Confining the equilibrium size of ¹A₁′ in two electrons on four charges 1/3 (centred triangle)

Two electrons move in the continuum around fixed point charges: X(2), X(3) and X(4) form an equilateral triangle, at a distance R from X(1) at its centre. In atomic units Ĥ = h₁ + h₂ + 1/r₁₂ + C/R, with h = −∇²/2 − (1/3)/r_X(1) − (1/3)/r_X(2) − (1/3)/r_X(3) − (1/3)/r_X(4). Here C/R is the centres' exact repulsion, so C is 3·(1/9)/1 + 3·(1/9)/1.732 ≈ 0.526. The point group is D3h, with X(1) at (0, 0, 0)R, X(2) at (1.00, 0, 0)R, X(3) at (−0.50, 0.87, 0)R and X(4) at (−0.50, −0.87, 0)R. E(R) is the lowest level in ¹A₁′ (totally symmetric). Where is its minimum, with the shape held fixed?

Bounds are rounded outwards (lower ones down, upper ones up), C is rounded down in the bound for small R, and each chord's constant term comes from its rounded slope. Gaps and percentages come from the printed numbers, and the gaps are rounded up.

At each size, h is replaced by certified lower bounds on its levels, and 1/r₁₂ by the smaller (Q r₁₂ Q)⁻¹ on a set Q of orbital pairs. That is Bazley's lower bound on E, and it also gives a ρ below the next level. A normalized ψ of K correlated Gaussians gives the upper bound λ, with residual r = (Ĥ − λ)ψ. For a shift c that makes Ĥ + c positive, (Ĥ − E)(Ĥ − ρ)/(Ĥ + c) ≥ 0. This weighted form of Temple's inequality puts E within the gap μ(ρ + c)/(ρ − λ) of λ, for a certified μ ≥ ⟨r|(Ĥ + c)⁻¹|r⟩, rounded up far enough to cover the rounding of λ. An uncertified scan with a small basis locates the well and guides the choice of sizes. At R = 1.8, where ρ = −0.215 and c = 1.068:

K | λ | weighted gap
8 | −0.2877 | 0.00237·0.853/0.0727 ≤ 0.0279
16 | −0.28865 | 0.000261·0.853/0.07365 ≤ 0.00303
32 | −0.288733 | 3.30×10⁻⁵·0.853/0.073733 ≤ 0.000382
64 | −0.2887442 | 2.57×10⁻⁶·0.853/0.0737442 ≤ 0.0000298
128 | −0.28874503 | 3.16×10⁻⁷·0.853/0.07374503 ≤ 0.00000366

The well's lowest upper bound is U = −0.28874503, at R = 1.8. Other sizes, each with its own c, can do with fewer Gaussians where they lie well above that:

R | Bazley | ρ | K | λ | weighted gap | best lower bound L | seconds
0.5 | 0.1166 | 0.259 | 8 | 0.1294 | 0.00249·1.918/0.1296 ≤ 0.0369 | 0.1166 | 18
1.2 | −0.2687 | −0.169 | 32 | −0.261693 | 2.59×10⁻⁵·1.263/0.092693 ≤ 0.000353 | −0.262046 | 20
1.63 | −0.2929 | −0.210 | 64 | −0.2873066 | 2.51×10⁻⁶·1.058/0.0773066 ≤ 0.0000344 | −0.2873410 | 28
1.76 | −0.2939 | −0.215 | 128 | −0.28865847 | 3.35×10⁻⁷·0.867/0.07365847 ≤ 0.00000395 | −0.28866242 | 69
1.792 | −0.2938 | −0.215 | 128 | −0.28873844 | 2.46×10⁻⁷·0.852/0.07373844 ≤ 0.00000285 | −0.28874129 | 67
1.8 | −0.2937 | −0.215 | 128 | −0.28874503 | 3.16×10⁻⁷·0.853/0.07374503 ≤ 0.00000366 | −0.28874869 | 69
1.82 | −0.2939 | −0.217 | 128 | −0.28873934 | 2.63×10⁻⁷·0.855/0.07173934 ≤ 0.00000314 | −0.28874248 | 67
1.85 | −0.2936 | −0.217 | 128 | −0.28867417 | 3.12×10⁻⁷·0.839/0.07167417 ≤ 0.00000366 | −0.28867783 | 72
1.99 | −0.2923 | −0.220 | 64 | −0.2876045 | 2.88×10⁻⁶·0.796/0.0676045 ≤ 0.0000340 | −0.2876385 | 28
2.7 | −0.2751 | −0.219 | 32 | −0.272296 | 3.39×10⁻⁵·0.667/0.053296 ≤ 0.000425 | −0.272721 | 18
5.5 | −0.2078 | −0.181 | 8 | −0.2062 | 0.00165·0.394/0.0252 ≤ 0.0258 | −0.2078 | 17
12 | −0.1467 | −0.141 | 8 | −0.1454 | 0.00177·0.346/0.0044 ≤ 0.1392 | −0.1467 | 14

Scaling lengths by R turns R²Ĥ into a kinetic energy plus R times a fixed potential, so R²E is concave and lies above its chords. Between sizes a and b, R²(E − U) is therefore at least its own chord less |U|(R − a)(b − R). Give each size with L > U the reach w = R√((L − U)/|U|), rounded down. By Cauchy–Schwarz, E stays above U between two sizes whose reaches add up to more than the step between them:

R | L − U | w | w + next w, against the step
0.5 | 0.40534503 | 0.592 | 0.956 > 0.7
1.2 | 0.02669903 | 0.364 | 0.477 > 0.43
1.63 | 0.00140403 | 0.113 | 0.1427 > 0.13
1.76 | 0.00008261 | 0.0297 | 0.03614 > 0.032
1.792 | 0.00000374 | 0.00644 | —
1.8 | −0.00000366 | no reach | —
1.82 | 0.00000255 | 0.0054 | 0.0336 > 0.03
1.85 | 0.00006720 | 0.0282 | 0.1512 > 0.14
1.99 | 0.00110653 | 0.123 | 0.759 > 0.71
2.7 | 0.01602403 | 0.636 | 3.546 > 2.8
5.5 | 0.08094503 | 2.91 | 11.32 > 6.5
12 | 0.14204503 | 8.41 | —

For small R, uniting the centres and dropping the electrons' repulsion (1s², charge 4/3) gives E ≥ −16/9 + 0.5257/R, which is at least −0.03 up to R = 0.3. Its reach there is 0.283, and 0.875 > 0.2 joins it to R = 0.5. For large R, the lowest level of h is above −0.1401 at R = 12 and never falls on stretching (Lieb and Simon), so from there on E ≥ −0.2802 > U. Over all R, then, E is lowest between R = 1.792 and 1.82 (±0.78%). The chords there, rounded down to R²E ≥ 0.93673454 − 1.04015572R and 0.94408941 − 1.04424176R, keep E above −0.2887487 and −0.2887547, so that minimum is in [−0.2887547, −0.28874503]. The minimum is between 0.17763391 and 0.1776436 below separated centres with one 1s electron on a charge 1/3 and one 1s electron on another charge 1/3 (−1/18 − 1/18 = −1/9), a depth known to ±0.0027%. Other ways of breaking up, or of changing shape, may lie lower. Bazley's bounds alone first exceed U at R = 1.2 and 2.7, going outwards.